Barta's bound for the Heisenberg model on a 13-site fragment of the square lattice

For 13 spins 1/2, H = Σ Sᵢ·Sⱼ over 16 bonds: 1–3, 2–3, 2–5, 3–6, 4–5, 4–8, 5–6, 5–9, 6–10, 7–8, 8–9, 9–10, 10–11, 10–12, 11–13, 12–13. Bound the lowest energy E with total Sᶻ = 3/2, and the step from E to the lowest energy with Sᶻ = 5/2.

Bounds are rounded outwards (lower ones down, upper ones up) unless marked “about”. Errors and the step's range come from the printed bounds.

Rotating the sublattice {3,5,8,10,13} by π about z (Marshall) makes every exchange element −1/2, so E ≥ min Hψ/ψ for any ψ > 0 on the 1287 configurations with 5 spins down. By Lieb–Mattis the ground state has spin (8 − 5)/2 = 3/2, so E is its energy. If a counts antiparallel bonds, ψ = 1 has Hψ/ψ = 4 − a. As a is at most 16 and averages 16×2×5×8/(13×12) = 320/39, −12 ≤ E ≤ −4.205.

Take ψ = tᵃ with t = 1.31. Exchanging an antiparallel bond's spins adds −½t^(the change in a) to the diagonal energy. The worst configuration at each a:
a | configurations | down spins of the worst | Hψ/ψ
16 | 1 | {3,5,8,10,13} | −4 − ½(4t⁻² + 2t⁻³ + 6t⁻⁴ + 4t⁻⁵) ≥ −7.148
14 | 5 | {3,5,8,11,12} | −3 − ½(2 + 6t⁻² + 4t⁻³ + 2t⁻⁴) ≥ −6.978
13 | 4 | {3,4,5,10,13} | −2.5 − ½(t³ + t⁻¹ + 4t⁻² + 3t⁻³ + 3t⁻⁴ + t⁻⁵) ≥ −6.478
12 | 32 | {2,3,8,10,13} | −2 − ½(t⁴ + 2 + t⁻¹ + 4t⁻² + 2t⁻³ + 2t⁻⁴) ≥ −6.804
11 | 92 | {3,6,8,10,13} | −1.5 − ½(t⁵ + t + 1 + 2t⁻¹ + 6t⁻²) ≥ −7.096
10 | 165 | {3,6,8,9,13} | −1 − ½(6t + 4) ≥ −6.930
9 | 240 | {3,6,8,10,11} | −0.5 − ½(t⁵ + 2t² + 2t + 1 + t⁻¹ + 2t⁻²) ≥ −6.920
8 | 295 | {3,4,5,6,13} | −½(t⁵ + 2t³ + 4 + t⁻¹) ≥ −6.559
7 | 242 | {3,6,7,10,11} | 0.5 − ½(t⁵ + t³ + 3t² + t + 1) ≥ −6.283
6 | 136 | {5,6,9,10,11} | 1 − ½(3t⁴ + 3t²) ≥ −5.992
5 | 52 | {1,3,6,10,11} | 1.5 − ½(t⁵ + 2t³ + 2t²) ≥ −4.394
4 | 17 | {2…6} | 2 − ½(2t⁵ + t³ + t²) ≥ −3.841
3 | 6 | {1,2,3,5,6} | 2.5 − ½(t⁵ + t³ + t²) ≥ −1.412
So E ≥ −7.148. Raising t worsens the row a = 11, and lowering it a = 16. Numerically, those values of a hold 13% and 25% of the true state's weight.

For comparison, H is the sum of the stars of 2, 3 and 4 bonds around {3,5,8,10,13}, with the minima −(2 + 2)/4, −(3 + 2)/4 and −(4 + 2)/4, so E ≥ −1 − 2×1.25 − 2×1.5 = −6.5.

The eigenvector certifies −6.21716 ≤ E ≤ −6.21715. Barta's and Rayleigh's bounds, each optimized, with parameters counted after symmetry and errors relative to that upper end:
  tᵃ (1 parameter): −7.115 (14%) and −5.697 (8.4%)
  a factor per bond and site (15 parameters): −6.497 (4.5%) and −5.968 (4.0%)
  + pairs at distance 2 (27 parameters, 0.3 s): −6.389 (2.8%) and −6.180 (0.60%)
  + all pairs (38 parameters, 0.4 s): −6.344 (2.0%) and −6.198 (0.31%)
Rayleigh's best t is about 1.567, and at its unrounded value Barta's bound is about −11.7.

With 4 spins down, such functions give [−5.172, −5.004]. So by them alone the step lies between −5.172 + 6.198 = 1.026 and −5.004 + 6.344 = 1.34. That sector's eigenvector certifies [−5.02199, −5.02198], and the two eigenvectors narrow the difference to [1.19516, 1.19518].